Quantum bond vibrations in a C₂₆H₁₆²⁻ skeleton with six six-membered rings

In a Su–Schrieffer–Heeger model without Coulomb terms, 28 π electrons in all, each of spin ½, move on 26 carbon atoms, bonded along 1–2–3–4–5–6–7–8–9–10–1, 4–9, 5–14–13–12–11–6, 11–18–17–16–15–12, 15–22–21–20–19–16, 20–26–25–24–23–21. The one-electron matrix h has −t on each of the 31 bonds, and each t is the coordinate of its own untruncated oscillator, with the potential (t − 1)²/κ and the quantum ω. In units of an unstrained bond's hopping, κ = 0.5 and ω = 0.1. Enclose the ground energy E, counted from the free oscillators' zero-point energy.

Bounds are rounded outwards (lower ones down, upper ones up), and both terms of a bond's energy are rounded so as to lower it. The tables' gaps come from the printed numbers.

At t = 1, det(x + h) = (x² − 2)²(x²² − 27x²⁰ + 307x¹⁸ − 1926x¹⁶ + 7353x¹⁴ − 17811x¹² + 27746x¹⁰ − 27610x⁸ + 17055x⁶ − 6152x⁴ + 1144x² − 81). The occupied Hückel levels are −2.550, −2.368, −2.114, −1.789, −1.568, −1.414, −1.414, −1.204, −1.128, −0.908, −0.835, −0.592, −0.413, 0.413, which before rounding give −35.767. A Lewis structure that doubles 1–10, 2–3, 4–9, 5–14, 6–11, 7–8, 12–13, 15–22, 16–19, 17–18, 20–26, 21–23, at t = 1.5, gives E ≤ −12·2.5 = −30.

At any geometry the electrons' energy is at least −tr|X| + 2μ, with X = h − μ, and tr|X| ≤ tr(A + XA⁻¹X)/2 for every matrix A > 0. That is quadratic in the t's, so H lies above a set of softened harmonic oscillators. For μ = 0 and a diagonal A, each atom adds −A/2. A bond gains −ct², with c the mean of 1/A on its two atoms, and its ground energy is −c/(1 − κc) + (ω/2)(√(1 − κc) − 1).
A = 2.1, as in McClelland's bound, gives E ≥ −26·1.05 − 31(0.625 + 0.0064) = −46.8734. Better, take A = 1.9 on the 16 atoms with two bonds and 2.3 on the ten atoms with three bonds:
nine bonds of type 2–2: c = 10/19, 1 − κc = 14/19, energy −0.7143 − 0.0071
14 bonds of type 2–3: c = 210/437, 1 − κc = 332/437, energy −0.6326 − 0.0065
eight bonds of type 3–3: c = 10/23, 1 − κc = 18/23, energy −0.5556 − 0.0058
So E ≥ −(16·1.9 + 10·2.3)/2 − 9·0.7214 − 14·0.6391 − 8·0.5614 = −46.6312.

From above, relaxing the bonds to t = 1 + κp, with p the bond order, moves the levels to −3.24, −3.03, −2.72, −2.32, −2.05, −1.85, −1.81, −1.57, −1.45, −1.19, −1.09, −0.80, −0.52, 0.52, at an elastic cost of 5.254. From the unrounded levels, that determinant gives E ≤ −41.011, and mixing in states with one phonon and one electron–hole pair gives E ≤ −41.100 (40 ms). The unrounded levels' HOMO–LUMO gap goes from 0.179 to 0.283. The tables give upper minus lower bound relative to the upper bound's gain over Hückel, here 5.333. The choice A = |X|, with μ at the Fermi level, makes the inequality exact at one geometry. At the relaxed one its diagonal is 1.77, 1.76, 1.72, 2.02, 2.01, 2.00, 1.72, 1.69, 2.06, 1.71, 2.01, 2.00, 1.72, 1.70, 2.02, 2.06, 1.67, 1.71, 1.59, 2.07, 2.06, 1.62, 1.69, 1.76, 1.77, 1.68. The first two rows are worked above, and each later bound is a separate certificate with a full matrix A.
A | E ≥ | gap
a number | −46.8734 | 108%
by number of bonds | −46.6312 | 104%
|X| with every t ≈ 1.29 | no bound: the oscillators are unstable | undefined
|X| at the relaxed geometry | −41.595 | 9.3%
optimized (20 ms) | −41.484 | 7.2%

At the relaxed geometry the comparison potential touches the true one and is convex, so for classical nuclei that geometry is the global minimum (to 10⁻⁶ in energy). The optimized A leaves frequencies of 0.58 to 0.87 times ω. Against the determinant it loses 0.473, 12% of that in the potential's minimum and 88% in zero-point energy, while the phonon admixture gains 0.089. Uncertified:
bonds | Hückel p | relaxed t | mean t in the lower bound
1–2 | 0.61 | 1.30 | 1.30
1–10 | 0.72 | 1.37 | 1.35
2–3 | 0.70 | 1.36 | 1.34
3–4 | 0.59 | 1.29 | 1.29
4–5, 12–15 | 0.47 | 1.23 | 1.23
4–9 | 0.52 | 1.27 | 1.26
5–6 | 0.56 | 1.29 | 1.27
5–14 | 0.56 | 1.27 | 1.28
6–7, 20–26 | 0.57 | 1.28 | 1.28
6–11 | 0.44 | 1.21 | 1.22
7–8 | 0.70 | 1.36 | 1.35
8–9 | 0.55 | 1.27 | 1.26
9–10 | 0.55 | 1.27 | 1.27
11–12 | 0.47 | 1.23 | 1.25
11–18 | 0.63 | 1.33 | 1.30
12–13 | 0.60 | 1.30 | 1.28
13–14 | 0.68 | 1.34 | 1.34
15–16 | 0.51 | 1.25 | 1.24
15–22 | 0.62 | 1.32 | 1.31
16–17 | 0.58 | 1.30 | 1.28
16–19 | 0.52 | 1.26 | 1.27
17–18 | 0.60 | 1.29 | 1.32
19–20 | 0.55 | 1.28 | 1.28
20–21 | 0.50 | 1.25 | 1.25
21–22 | 0.51 | 1.24 | 1.26
21–23 | 0.60 | 1.31 | 1.29
23–24 | 0.62 | 1.31 | 1.32
24–25 | 0.66 | 1.33 | 1.32
25–26 | 0.64 | 1.32 | 1.33

one change | range of relaxed t | E ≥, relaxed A | E ≥, optimized A | E ≤ | gap
ω = 0.03 | as above | −41.187 | −41.170 | −41.039 | 2.5%
ω = 0.3 | as above | −42.760 | −42.230 | −41.241 | 18%
ω = 0.5 | as above | −43.926 | −42.882 | −41.355 | 27%
ω = 1 | as above | −46.839 | −44.332 | −41.576 | 47%
κ = 0.1 | 1.04 to 1.07 | −36.937 | −36.929 | −36.836 | 8.7%
κ = 0.2 | 1.09 to 1.14 | −38.102 | −38.078 | −37.904 | 8.1%
κ = 0.3 | 1.13 to 1.22 | −39.264 | −39.218 | −38.970 | 7.7%
κ = 1.2 | 1.47 to 1.90 | unstable | −49.368 | −48.547 | 6.4%
κ = 1.5 | 1.57 to 2.15 | unstable | −52.770 | −51.746 | 6.4%